Model of an ion on its second red and first blue sidebands: bounds on ⟨a†a⟩

A doublet (σz = ±1, σ₊ = σ₋† = |↑⟩⟨↓|) couples to an untruncated oscillator a. In units of a's quantum,
H = a†a + 2.5σz + 0.2(a²σ₊ + a†²σ₋) + 0.8(a†σ₊ + aσ₋).
Enclose ⟨a†a⟩ in the lowest of the states that H connects to |0,↑⟩ (no quanta).

Bounds are rounded outwards (lower ones down, upper ones up), and pivots are rounded down. Widths come from the printed numbers.

aσ₋ annihilates |0,↑⟩, and a†²σ₋ and a†σ₊ alternately generate |0,↑⟩, |2,↓⟩, |3,↑⟩, |5,↓⟩, |6,↑⟩, …. In this chain d(n) = ⟨n|H|n⟩ and β(n) = ⟨n−1|H|n⟩², counting sites from 0.
|3j,↑⟩: d(2j) = 3j + 2.5, β(2j) = 0.64(3j).
|3j+2,↓⟩: d(2j+1) = (3j+2) − 2.5 = 3j − 0.5, β(2j+1) = 0.04(3j+2)(3j+1).
Thus d = 2.5, −0.5, 5.5, 2.5, 8.5, 5.5, 11.5, 8.5, … and β = 0, 0.08, 1.92, 0.8, 3.84, 2.24, 5.76, 4.4, ….

The lowest state is a trial state for H + εa†a, whose lowest level therefore obeys E(ε) ≤ E(0) + ε⟨a†a⟩. So E(0) is needed from above, and E(±ε) from below. The state ψ = (17, −200, 46, −14, 3) has Σψ² = 42610 and Σdψ² = 722.5 − 20000 + 11638 + 490 + 76.5 = −7073, and the links subtract 2(3400√0.08 + 9200√1.92 + 644√0.8 + 42√3.84) ≥ 28735.7, so ⟨H⟩ ≤ (−7073 − 28735.7)/42610 ≤ −0.8403. Its own value of a†a, (80000 + 6348 + 980 + 54)/42610 ≈ 2.05, is no bound.

For ε = 0.05, d(2j) = 3.15j + 2.5 and d(2j+1) = 3.15j − 0.4. For any weight q > 0, a link can lower the energy by at most qψ(n)² + (β/q)ψ(n−1)², by a completed square. So H ≥ diag R, with R(n) = d(n) − q(n) − β(n+1)/q(n+1) and q(0) = 0. The weights q(2j) = 0.8(3j) and q(2j+1) = 0.5(3j+2) give
R(2j) = 3.15j + 2.5 − 0.8(3j) − 0.08(3j+1) = 0.51j + 2.42,
R(2j+1) = 3.15j − 0.4 − 0.5(3j+2) − 0.8 = 1.65j − 2.2.
Beyond site 4, R(n) ≥ R(5) = 1.1 ≥ x = −0.7382, so there the pivots of H − x, eliminated inwards by p(n) = d(n) − x − β(n+1)/p(n+1), are at least q(n). From q(5) = 4, rounding down:
p(4): 9.5382 − 2.24/4 → 8.9782
p(3): 3.4882 − 3.84/8.9782 → 3.0604
p(2): 6.3882 − 0.8/3.0604 → 6.1267
p(1): 0.3382 − 1.92/6.1267 → 0.0248
p(0): 3.2382 − 0.08/0.0248 → 0.0123
All are positive, so E(0.05) ≥ −0.7382.

For ε = −0.05, d(2j) = 2.85j + 2.5 and d(2j+1) = 2.85j − 0.6. The same q gives R(2j) = 0.21j + 2.42 and R(2j+1) = 1.35j − 2.4. Beyond site 4, R(n) ≥ R(5) = 0.3 ≥ x = −0.9433, and from q(5) = 4:
p(4): 9.1433 − 2.24/4 → 8.5833
p(3): 3.1933 − 3.84/8.5833 → 2.7459
p(2): 6.2933 − 0.8/2.7459 → 6.0019
p(1): 0.3433 − 1.92/6.0019 → 0.0234
p(0): 3.4433 − 0.08/0.0234 → 0.0244
So E(−0.05) ≥ −0.9433.

Hence ⟨a†a⟩ ≥ (−0.7382 + 0.8403)/0.05 = 2.042 and ⟨a†a⟩ ≤ (−0.8403 + 0.9433)/0.05 = 2.06. With more digits in the energies, and ⟨a†a⟩ ≈ 2.05 as the scale:
last site kept | ε | lower | upper | width/⟨a†a⟩
2 | ±0.1 | 1.88 | 4.73 | 1.4
2 | ±0.01 | 0.51 | 3.57 | 1.5
2 | ±0.001 | −13.3 | 17.3 | 15
4 | ±0.1 | 2.0456 | 2.0557 | 0.0049
4 | ±0.01 | 2.037 | 2.063 | 0.013
4 | ±0.001 | 1.92 | 2.18 | 0.13
9 | ±0.1 | 2.0468 | 2.0545 | 0.0038
9 | ±0.01 | 2.05003 | 2.05079 | 3.7e-4
9 | ±0.001 | 2.050366 | 2.050442 | 3.7e-5

The curvature −E″(0) ≈ 0.075 adds about 0.075|ε| to the width at small ε, while errors in the energies are divided by |ε|. From the row with last site 9 and ε = ±0.001, 2.050366 ≤ ⟨a†a⟩ ≤ 2.050442.